Saturation field of competing exchange on the pendant-spin martini lattice, J = (0.6, 0.5, −3, 1)

Spins 1/2 sit on the infinite martini lattice with one extra site hanging from every site. Its 2D cell has eight sites (A1 to A3, B, C1 to C3, D), and B(0,−1) is B shifted by (0,−1) cells. Each cell's ten bonds form four symmetry classes:
class 1, J₁ = 0.6: A1–A2, A1–A3, A2–A3 (making triangles)
class 2, J₂ = 0.5: A1–B(0,−1), A2–B(−1,0), A3–B (making three-arm stars)
class 3, J₃ = −3: A1–C1, A2–C2, A3–C3 (to the pendant sites, making dimers)
class 4, J₄ = 1: B–D (to the pendant sites, making dimers)
H = Σ J Sᵢ·Sⱼ − h Σ Sᶻᵢ counts each bond once, with ħ = 1. Bound h*, the least h at which the fully polarized state is a ground state.

Bounds are rounded outwards (lower ones down, upper ones up). Gaps come from the printed bounds.

Let p₁, p₂, p₃, p₄ average the singlet projector Π = 1/4 − S·S by class, and n average ν = 1/2 − Sᶻ. A cell's energy exceeds the polarized state's by −1.8 p₁ − 1.5 p₂ + 9p₃ − p₄ + 8hn. Since 0 ≤ Πᵢⱼ ≤ νᵢ + νⱼ, and the antiferromagnetic couplings sum to 1.7 at A1, 2.5 at B, 0 at C1 and 1 at D, h* ≤ 2.5.

Give a magnon, or one flipped spin, the amplitudes u = 2, −2, −2, 10, 1, −1, −1, −4 on A1, A2, A3, B, C1, C2, C3, D, changing sign with each step along the second axis. A bond's Π is then (Δu)²/2, and by class Σ(Δu)² is 2 × 4² = 32, 3 × 12² = 432, 3 × 1² = 3 and 196. So h* ≥ (0.6 × 32 + 0.5 × 432 − 3 × 3 + 196)/(2 × 131) = 2111/1310 > 1.611.

This optimized state lies below the polarized one for h under its entry, by interval arithmetic.
state | h* ≥
one magnon, with Bloch phases (120°, −120°) per cell | 1.622
A search for compact bound states of two, three or four magnons found none that beats one magnon.

Spread the coefficients of −1.8 p₁ − 1.5 p₂ + 9p₃ − p₄ + 8hn over a cluster to make an operator W, perhaps with added terms whose weights cancel over equivalent places. If W ≥ 0, then summing its symmetry copies shows that no state lies below the polarized one, so h* ≤ h. Here is one of 9 clusters tried with tuned weights, the best trade-off of bound and simplicity in its size range:
I, A1 with its four neighbours and one further site: A1, B(0,−1), C1, D(0,−1), A2, A3
The table has the best h at which a search by Newton's method certified each, to 0.001, with the number of free weights in brackets.
cluster | sites | equal weights | tuned weights | added pair terms | added three-site terms | gap relative to 1.622 | seconds
I | 6 | 1.681 | 1.623 (2) | 1.623 (4) | 1.623 (5) | 0.062% | 0.6

At h = 1.63, number the sites of I from 1 to 6 and share out these weights evenly:
Π, class 1, total −1.8: −1.2 over 1–5, 1–6; −0.6 over 5–6
Π, class 2, total −1.5: −1.5 over 1–2
Π, class 3, total 9: 9 over 1–3
Π, class 4, total −1: −1 over 2–4
ν, A sites, total 4.89: 3.07 over 1; 1.82 over 5, 6
ν, B sites, total 1.63: 1.63 over 2
ν, C sites, total 4.89: 4.89 over 3
ν, D sites, total 1.63: 1.63 over 4
With 1 to 6 flipped spins, W's lowest levels are 0.0075, 0.041, 1.2, 3.5, 8.2, 13. Interval Cholesky factorization proves W ≥ 0.0075 outside the polarized state, where it vanishes, so h* ≤ 1.63. The table's 1.623 comes from a separate certificate at that h, with the weights tuned to seven decimals.

The best upper bound is the table's entry for I with tuned weights, whose certificate isn't printed. So 1.622 ≤ h* ≤ 1.623. The two sides are only 0.001 apart.